Forces and potentials from energy bounds for ¹A₁g, ³Eu and ¹Eu in two electrons on five charges 3/4 (centred square, R = 2.5 bohr)

Two electrons move in the continuum around fixed point charges: X(2), X(3), X(4) and X(5) go round a square, at a distance R from X(1) at its centre, where R = 2.5. In atomic units Ĥ = h₁ + h₂ + 1/r₁₂, with h = −∇²/2 − (3/4)/r_X(1) − (3/4)/r_X(2) − (3/4)/r_X(3) − (3/4)/r_X(4) − (3/4)/r_X(5). Energies omit the Coulomb energy among the centres, 4·(9/16)/2.5 + 4·(9/16)/3.536 + 2·(9/16)/5 ≈ 1.761. The point group is D4h, with X(1) at (0, 0, 0) and X(2) at (2.50, 0, 0) and the others placed by symmetry. In each of the sectors ¹A₁g (totally symmetric), ³Eu (transforming like x) and ¹Eu, the levels are E₀ ≤ E₁ ≤ …, with each multiplet counted once. What does an enclosure of E₀ prove about the exact state?

Bounds are rounded outwards (lower ones and ρ down, upper ones up), and the factor 2λ + 2c − s is rounded up. Relative widths come from the printed numbers.

Certified lower bounds on the levels of h include −1.4694 (1a₁g), −1.1165 (1eu), −0.9094 (1b₁g), −0.8666 (2a₁g) and −0.5583 (2eu). Their sums bound the levels of Ĥ, as the repulsion is positive. Bazley's projection, 1/r₁₂ ≥ (Q r₁₂ Q)⁻¹ with Q spanned by the pairs of 37 orbitals, restores part of it:

sector | some low configurations without repulsion | Bazley's E₀ ≥ | Bazley's E₁ ≥
¹A₁g | (1a₁g)² −2.9388, 1a₁g 2a₁g −2.3360, (1eu)² −2.2330 | −2.4896 | −1.9708
³Eu | 1a₁g 1eu −2.5859, 1a₁g 2eu −2.0277, 1eu 1b₁g −2.0259 | −2.2811 | −1.8218
¹Eu | 1a₁g 1eu −2.5859, 1a₁g 2eu −2.0277, 1eu 1b₁g −2.0259 | −2.1805 | −1.8155

A normalized ψ of K correlated Gaussians has λ = ⟨Ĥ⟩ and r = (Ĥ − λ)ψ. Even with half its kinetic energy, h is certified to stay above −1.84. So with T the electrons' kinetic energy and any s > 0, Ĥ + c ≥ (T + s)/2 for c = 3.68 + s/2. Given ρ ≤ E₁ and μ ≥ ⟨r|(Ĥ + c)⁻¹|r⟩, the weighted Temple inequality bounds λ − E₀ by ε = μ(ρ + c)/(ρ − λ). Where Bazley's bound on E₀ is closer, ε is the distance to that. The part χ of ψ orthogonal to the exact state lies above ρ and has ⟨χ|Ĥ − E₀|χ⟩ ≤ ε, so ‖χ‖² ≤ b = ε/(ρ − λ) and ⟨χ|T|χ⟩ ≤ τ = 2ε + (2λ + 2c − s)b. By hydrogen's inequality ⟨χ|1/r|χ⟩ ≤ ‖χ‖‖∇χ‖, its 1/r₁₂ is at most √(bτ), and its Σ1/r over both electrons twice that. For an operator A ≥ 0, √⟨A⟩ obeys the triangle inequality, so the exact mean lies between the two values (√⟨ψ|A|ψ⟩ ± √⟨χ|A|χ⟩)², once the larger is divided by 1 − b. Each step is rounded outwards, with μ covering the rounding of λ, and each ± has one more unit in its last digit for the rounding of the root before it. Each Σ1/r is averaged over equivalent centres.

¹A₁g has ρ = −1.971, s = 0.5 and c = 3.93. Some smaller bases give:

K | λ | μ | ε | b | τ | √(T in ψ) ± √τ | exact T
16 | −2.47816 | 0.00171 | 0.00661 | 0.0131 | 0.0448 | 0.804 ± 0.213 | [0.34, 1.05]
32 | −2.478754 | 0.000234 | 0.000903 | 0.00178 | 0.00610 | 0.8045 ± 0.0783 | [0.52, 0.79]
64 | −2.4788316 | 2.30×10⁻⁵ | 0.0000888 | 0.000175 | 0.000600 | 0.8046 ± 0.0246 | [0.608, 0.688]

At K = 128 (97 s), λ = −2.47883873 and μ = 2.58×10⁻⁶. Rounding up, ε = 0.00000996, b = 0.00000996/0.50783873 = 1.97×10⁻⁵, τ = 2·0.00000996 + 2.41·1.97×10⁻⁵ = 6.74×10⁻⁵ and √(bτ) = 3.65×10⁻⁵.

A | mean in ψ | its root ± √(bound in χ) | exact mean | relative width
T | 0.647335 | 0.80457 ± 0.00822 | [0.634, 0.661] | 4.2%
1/r₁₂ | 0.389851 | 0.62438 ± 0.00606 | [0.382, 0.398] | 4.1%
Σ1/r_X(1) | 1.377566 | 1.17370 ± 0.00856 | [1.357, 1.398] | 3.0%
Σ1/r_X(2) | 0.827617 | 0.90973 ± 0.00856 | [0.812, 0.844] | 3.9%

³Eu has ρ = −1.822, s = 1 and c = 4.18. Some smaller bases give:

K | λ | μ | ε | b | τ | √(T in ψ) ± √τ | exact T
16 | −2.2766 | 0.00262 | 0.0045 | 0.00990 | 0.0369 | 0.899 ± 0.194 | [0.49, 1.21]
32 | −2.27768 | 0.000501 | 0.00260 | 0.00571 | 0.0213 | 0.899 ± 0.147 | [0.56, 1.11]
64 | −2.277865 | 7.51×10⁻⁵ | 0.000389 | 0.000854 | 0.00318 | 0.8994 ± 0.0565 | [0.71, 0.92]

At K = 128 (58 s), λ = −2.2778906 and μ = 8.76×10⁻⁶. Rounding up, ε = 0.0000454, b = 0.0000454/0.4558906 = 9.96×10⁻⁵, τ = 2·0.0000454 + 2.81·9.96×10⁻⁵ = 0.000371 and √(bτ) = 0.000193.

A | mean in ψ | its root ± √(bound in χ) | exact mean | relative width
T | 0.80892 | 0.8994 ± 0.0194 | [0.774, 0.845] | 8.8%
1/r₁₂ | 0.28850 | 0.5371 ± 0.0140 | [0.273, 0.304] | 11%
Σ1/r_X(1) | 1.15414 | 1.0743 ± 0.0198 | [1.111, 1.198] | 7.5%
Σ1/r_X(2) | 0.83657 | 0.9146 ± 0.0198 | [0.800, 0.874] | 8.8%

¹Eu has ρ = −1.816, s = 1 and c = 4.18. Some smaller bases give:

K | λ | μ | ε | b | τ | √(T in ψ) ± √τ | exact T
16 | −2.1685 | 0.00389 | 0.0120 | 0.0341 | 0.128 | 0.902 ± 0.359 | [0.2, 1.7]
32 | −2.17002 | 0.000830 | 0.00555 | 0.0157 | 0.0586 | 0.903 ± 0.244 | [0.43, 1.34]
64 | −2.170311 | 0.000123 | 0.000821 | 0.00232 | 0.00865 | 0.9028 ± 0.0932 | [0.65, 1.00]

At K = 128 (59 s), λ = −2.1703556 and μ = 1.45×10⁻⁵. Rounding up, ε = 0.0000968, b = 0.0000968/0.3543556 = 0.000274, τ = 2·0.0000968 + 3.02·0.000274 = 0.00103 and √(bτ) = 0.000532.

A | mean in ψ | its root ± √(bound in χ) | exact mean | relative width
T | 0.81513 | 0.9028 ± 0.0322 | [0.75, 0.88] | 16%
1/r₁₂ | 0.35899 | 0.5992 ± 0.0232 | [0.331, 0.388] | 16%
Σ1/r_X(1) | 1.19954 | 1.0952 ± 0.0328 | [1.12, 1.28] | 13%
Σ1/r_X(2) | 0.81494 | 0.9027 ± 0.0328 | [0.75, 0.88] | 16%

The total energy E is E₀ ∈ [λ − ε, λ] plus the centres' own [1.7613, 1.7614]. The virial theorem gives the force on a uniform stretch, −R dE/dR = E + ⟨T⟩:

state | E | E + ⟨T⟩ | dE/dR | the frame tends to
¹A₁g | [−0.7176, −0.7174] | [−0.0836, −0.0564] | [0.022, 0.034] | shrink
³Eu | [−0.5167, −0.5164] | [0.2573, 0.3286] | [−0.132, −0.102] | expand
¹Eu | [−0.4092, −0.4089] | [0.3408, 0.4711] | [−0.189, −0.136] | expand

The exact means are ordered (with overlapping ones in braces) as follows.
T: ¹A₁g < {¹Eu, ³Eu}
1/r₁₂: ³Eu < {¹Eu, ¹A₁g}
Σ1/r_X(1): {³Eu, ¹Eu} < ¹A₁g
Σ1/r_X(2): {¹Eu, ³Eu, ¹A₁g}